A sum of squares for two coupled anharmonic coordinates

(a) A particle in two dimensions has H = −∇² + V with V = x²y²/2 + y⁴ + 2x² − y²/2 (ħ²/2m = 1). E₀ is its lowest energy. Enclose E₀ between a sum of squares and a Gaussian.
(b) As in (a), with V = 4x²y² + y⁴ + 2x² − y²/2.
(c) As in (a), with V = 9x²y² + y⁴ + 2x² − y²/2.

Bounds are rounded outwards (lower ones down, upper ones up). Gaps and percentages come from the rounded numbers as printed.

(a) For any real vector field W, H = ΣAᵢ†Aᵢ + U with Aᵢ = ∂ᵢ + Wᵢ and U = V + div W − |W|². So E₀ ≥ min U.

W = (x, y) has div W = 2 and |W|² = x² + y², so
  U = x²y²/2 + y⁴ + x² − 3y²/2 + 2
    = (y² − 3/4)² + x²y²/2 + x² + 23/16
and E₀ ≥ 23/16 > 1.43.

W = (7x/5, 4y/5) has div W = 11/5 and |W|² = 49x²/25 + 16y²/25, so
  U = x²y²/2 + y⁴ + x²/25 − 57y²/50 + 11/5
    = (y² − 29/50)² + x²y²/2 + x²/25 + y²/50 + 4659/2500
and E₀ ≥ 4659/2500 > 1.86.

Upper bound. Let ψ² be Gaussian with variances (α, β) and mean 0, so that its kinetic energy is 1/(4α) + 1/(4β). Here ⟨V⟩ = αβ/2 + 3β² + 2α − β/2. With α = 1/3 and β = 1/3, E₀ ≤ (3/4 + 3/4) + (1/18 + 1/3 + 2/3 − 1/6) = 43/18 < 2.39.

So 1.86 ≤ E₀ ≤ 2.39, a gap of 22% of the zero-point energy (2.41). Numerically (uncertified) E₀ ≈ 2.351. On the same scale the lower bounds 1.43 and 1.86 miss it by 38% and 20%, and the upper by 1.6%.

(b) W = (x, y) has div W = 2 and |W|² = x² + y², so
  U = 4x²y² + y⁴ + x² − 3y²/2 + 2
    = (y² − 3/4)² + 4x²y² + x² + 23/16
and E₀ ≥ 23/16 > 1.43.

W = (7x/5, 4y/5) has div W = 11/5 and |W|² = 49x²/25 + 16y²/25, so
  U = 4x²y² + y⁴ + x²/25 − 57y²/50 + 11/5
    = (y² − 31/50)² + 4x²y² + x²/25 + y²/10 + 4539/2500
and E₀ ≥ 4539/2500 > 1.81.

Upper bound. Here ⟨V⟩ = 4αβ + 3β² + 2α − β/2. With α = 1/3 and β = 1/3, E₀ ≤ (3/4 + 3/4) + (4/9 + 1/3 + 2/3 − 1/6) = 25/9 < 2.78.

So 1.81 ≤ E₀ ≤ 2.78, a gap of 35% of the zero-point energy (2.76). Numerically (uncertified) E₀ ≈ 2.698. On the same scale the lower bounds 1.43 and 1.81 miss it by 46% and 32%, and the upper by 3.0%.

(c) W = (x, y) has div W = 2 and |W|² = x² + y², so
  U = 9x²y² + y⁴ + x² − 3y²/2 + 2
    = (y² − 3/4)² + 9x²y² + x² + 23/16
and E₀ ≥ 23/16 > 1.43.

W = (4x/3, 2y/3) has div W = 2 and |W|² = 16x²/9 + 4y²/9, so
  U = 9x²y² + y⁴ + 2x²/9 − 17y²/18 + 2
    = (y² − 17/36)² + 9x²y² + 2x²/9 + 2303/1296
and E₀ ≥ 2303/1296 > 1.77.

Upper bound. Here ⟨V⟩ = 9αβ + 3β² + 2α − β/2. With α = 1/4 and β = 1/4, E₀ ≤ (1 + 1) + (9/16 + 3/16 + 1/2 − 1/8) = 25/8 < 3.13.

So 1.77 ≤ E₀ ≤ 3.13, a gap of 44% of the zero-point energy (3.10). Numerically (uncertified) E₀ ≈ 3.042. On the same scale the lower bounds 1.43 and 1.77 miss it by 52% and 41%, and the upper by 2.8%.